Density-matrix bounds for the disulfane radical cation (HSSH⁺) as it twists about S1–S2, (5e, 4o)

The model geometry is planar C2h, with these bond lengths in Å: S1–S2 2.01; S1–H1, S2–H2 1.36. Angle: H1–S1–S2 94°. Dihedral: H1–S1–S2–H2 180°. From there the two halves turn rigidly about S1–S2, until the dihedral H1–S1–S2–H2 is θ = 0°, 30°, 60°, 90°, 120°, 150° and 180°. At each point H is the Coulomb Hamiltonian of 5 electrons in the 4 natural orbitals of a ²B CASSCF/cc-pVDZ solution, with 14 inner orbitals (7 a, 7 b) kept full. The orbitals are instead those of ²A at 0, 30 and 60°. This finite model is defined by its integrals in double precision, and its lower bounds say nothing about the continuum.

Orbitals at 180° (C2 labels; main atomic weights):
1 (a): π(S1–S2); S 3p 99%
2 (a): σ(S1–S2); S 3p 96%
3 (b): π*(S1–S2); S 3p 100%
4 (b): σ*(S1–S2); S 3p 86%, S 3s 9%

E(θ) is H's lowest doublet eigenvalue, in millihartree (mEh) from −795.909 hartree. The correlation energy will mean its depth below Φ, the high-spin determinant of these orbitals with most weight in that state. How do the lower bounds hold up along this path, and what do they prove about its shape?

Energy bounds are rounded outwards (lower ones down, upper ones up). The gaps and percentages that follow come from the printed numbers, and are rounded up where marked ≤.

⟨H⟩ is linear in the one- and two-electron density matrices (the moments), so its minimum under conditions that every state obeys is a lower bound, here certified in interval arithmetic. The minimizing moments are called the optimum. With annihilators a, occupations n = a†a and their total N, ⟨B†B⟩ ≥ 0 for any linear combination B of monomials aa (D), a†a† (Q) or a†a (G). For aaa (T1) or a†aa (T2), the three-electron terms cancel in ⟨B†B + BB†⟩ ≥ 0. With S_z = S = 1/2, the sum rules are ⟨X(N↑ − 3)⟩ = ⟨X(N↓ − 2)⟩ = ⟨XS₊⟩ = 0 for X = 1 or a†a.

Full CI gives the trial state Ψ, which is numerically exact, so the gaps below are the lower bounds' own slack.
θ | state | natural occupations | weight of Φ | correlation energy | E ≤
0° | ²A | 1.98 1.96 1.02 0.04 | 0.97 | 30.7 | −23.420
30° | ²A | 1.98 1.96 1.02 0.04 | 0.97 | 30.8 | −20.455
60° | ²A | 1.97 1.96 1.02 0.04 | 0.97 | 31.1 | −8.942
90° | ²B | 1.97 1.95 1.03 0.05 | 0.96 | 32.5 | 14.882
120° | ²B | 1.97 1.96 1.03 0.05 | 0.96 | 31.6 | −10.502
150° | ²B | 1.97 1.96 1.02 0.04 | 0.97 | 31.3 | −25.834
180° | ²B | 1.98 1.96 1.02 0.04 | 0.97 | 31.2 | −30.956

Lower bounds, with each gap as a share of the correlation energy:
θ | DQ | DQG | DQG+T1 | DQG+T1+T2
0° | −65.5 (137%) | −24.174 (2.5%) | −23.421 (≤ 0.0033%) | −23.421 (≤ 0.0033%)
30° | −62.5 (137%) | −21.213 (2.5%) | −20.456 (≤ 0.0033%) | −20.456 (≤ 0.0033%)
60° | −51.0 (135%) | −9.714 (2.5%) | −8.943 (≤ 0.0033%) | −8.943 (≤ 0.0033%)
90° | −29.8 (137%) | 13.978 (2.8%) | 14.881 (≤ 0.0031%) | 14.881 (≤ 0.0031%)
120° | −54.1 (138%) | −11.342 (2.7%) | −10.503 (≤ 0.0032%) | −10.503 (≤ 0.0032%)
150° | −69.1 (138%) | −26.644 (2.6%) | −25.835 (≤ 0.0032%) | −25.835 (≤ 0.0032%)
180° | −74.2 (139%) | −31.758 (2.6%) | −30.957 (≤ 0.0033%) | −30.957 (≤ 0.0033%)
mean seconds | 0.01 | 0.03 | 0.04 | 0.09

Next is the DQG optimum, uncertified. An eigenvalue is the least value of a condition's mean square over B with coefficients of norm 1 (– if above −10⁻⁵).
θ | DQG gap | largest difference from Ψ's occupations | T1 eigenvalue | T2 eigenvalue | gap closed by T1
0° | 0.754 | 0.0034 | −0.0015 | −0.0015 | 99.9%
30° | 0.758 | 0.0034 | −0.0015 | −0.0016 | 99.9%
60° | 0.772 | 0.0036 | −0.0016 | −0.0017 | 99.9%
90° | 0.904 | 0.0044 | −0.0021 | −0.0024 | 99.9%
120° | 0.840 | 0.0040 | −0.0018 | −0.0019 | 99.9%
150° | 0.810 | 0.0037 | −0.0016 | −0.0017 | 99.9%
180° | 0.802 | 0.0037 | −0.0016 | −0.0017 | 99.9%

At 90°, where the DQG gap is largest in mEh, Ψ has the leading weights |2210⟩ 0.961, |1121⟩ 0.029, |2012⟩ 0.0091 (digits are occupations of that point's natural orbitals, in order). The DQG optimum violates T1, for example on orbitals 1 [mixed], 2 [σ(S1–S2)] and 4 [σ*(S1–S2)]. Take B₁ = a₂↓a₂↑a₁↓ and B₂ = a₄↓a₄↑a₁↓ (braces are anticommutators).
rounded mean of | Ψ | DQG
{B₁†, B₁} = n₁↓n₂↑n₂↓ + (1−n₁↓)(1−n₂↑)(1−n₂↓) = 1 − n₁↓ − n₂↑ − n₂↓ + n₁↓n₂↑ + n₁↓n₂↓ + n₂↑n₂↓ | 0.9606 | 0.9588
{B₂†, B₂} = n₁↓n₄↑n₄↓ + (1−n₁↓)(1−n₄↑)(1−n₄↓) | 0.0091 | 0.0096
{B₁†, B₂} = [n₁↓ + (1−n₁↓)]a†₂↑a†₂↓a₄↓a₄↑ = a†₂↑a†₂↓a₄↓a₄↑ | −0.0935 | −0.1006
For B = B₁ + 9B₂, the last column gives ⟨B†B + BB†⟩ = 0.9588 + 81×0.0096 − 18×0.1006 = −0.0744, against 0.0147 in Ψ. Alone, this 2×2 block gives E ≥ 14.018, closing 4.4% of the gap.

At 180°, Ψ has the leading weights |2210⟩ 0.966, |1121⟩ 0.024, |2012⟩ 0.0096. The DQG optimum violates T1, for example on orbitals 1 [π(S1–S2)], 2 [σ(S1–S2)] and 4 [σ*(S1–S2)]. Take B₁ = a₂↓a₂↑a₁↓ and B₂ = a₄↓a₄↑a₁↓.
rounded mean of | Ψ | DQG
{B₁†, B₁} = n₁↓n₂↑n₂↓ + (1−n₁↓)(1−n₂↑)(1−n₂↓) = 1 − n₁↓ − n₂↑ − n₂↓ + n₁↓n₂↑ + n₁↓n₂↓ + n₂↑n₂↓ | 0.9661 | 0.9643
{B₂†, B₂} = n₁↓n₄↑n₄↓ + (1−n₁↓)(1−n₄↑)(1−n₄↓) | 0.0096 | 0.0102
{B₁†, B₂} = [n₁↓ + (1−n₁↓)]a†₂↑a†₂↓a₄↓a₄↑ = a†₂↑a†₂↓a₄↓a₄↑ | −0.0963 | −0.1019
In the last column the cross term's size exceeds the Cauchy–Schwarz limit √(0.9643×0.0102) = 0.0992. For B = B₁ + 9B₂, ⟨B†B + BB†⟩ = 0.9643 + 81×0.0102 − 18×0.1019 = −0.0437, against 0.0103 in Ψ. Alone, this 2×2 block gives E ≥ −31.679, closing 9.9% of the gap.

One point's lower bound and another's upper bound enclose E(90°) − E(180°), which the trial energies put at 45.838.
conditions | at least | at most | width over that
DQG | 13.978 − (−30.956) = 44.934 | 14.882 − (−31.758) = 46.64 | 3.7%
DQG+T1 | 14.881 − (−30.956) = 45.837 | 14.882 − (−30.957) = 45.839 | 0.0044%
DQG+T1+T2 | 14.881 − (−30.956) = 45.837 | 14.882 − (−30.957) = 45.839 | 0.0044%
DQG proves that 180° is the lowest of these points in this orbital space, whereas DQ cannot rule out 0°, 30°, 60°, 120° or 150°.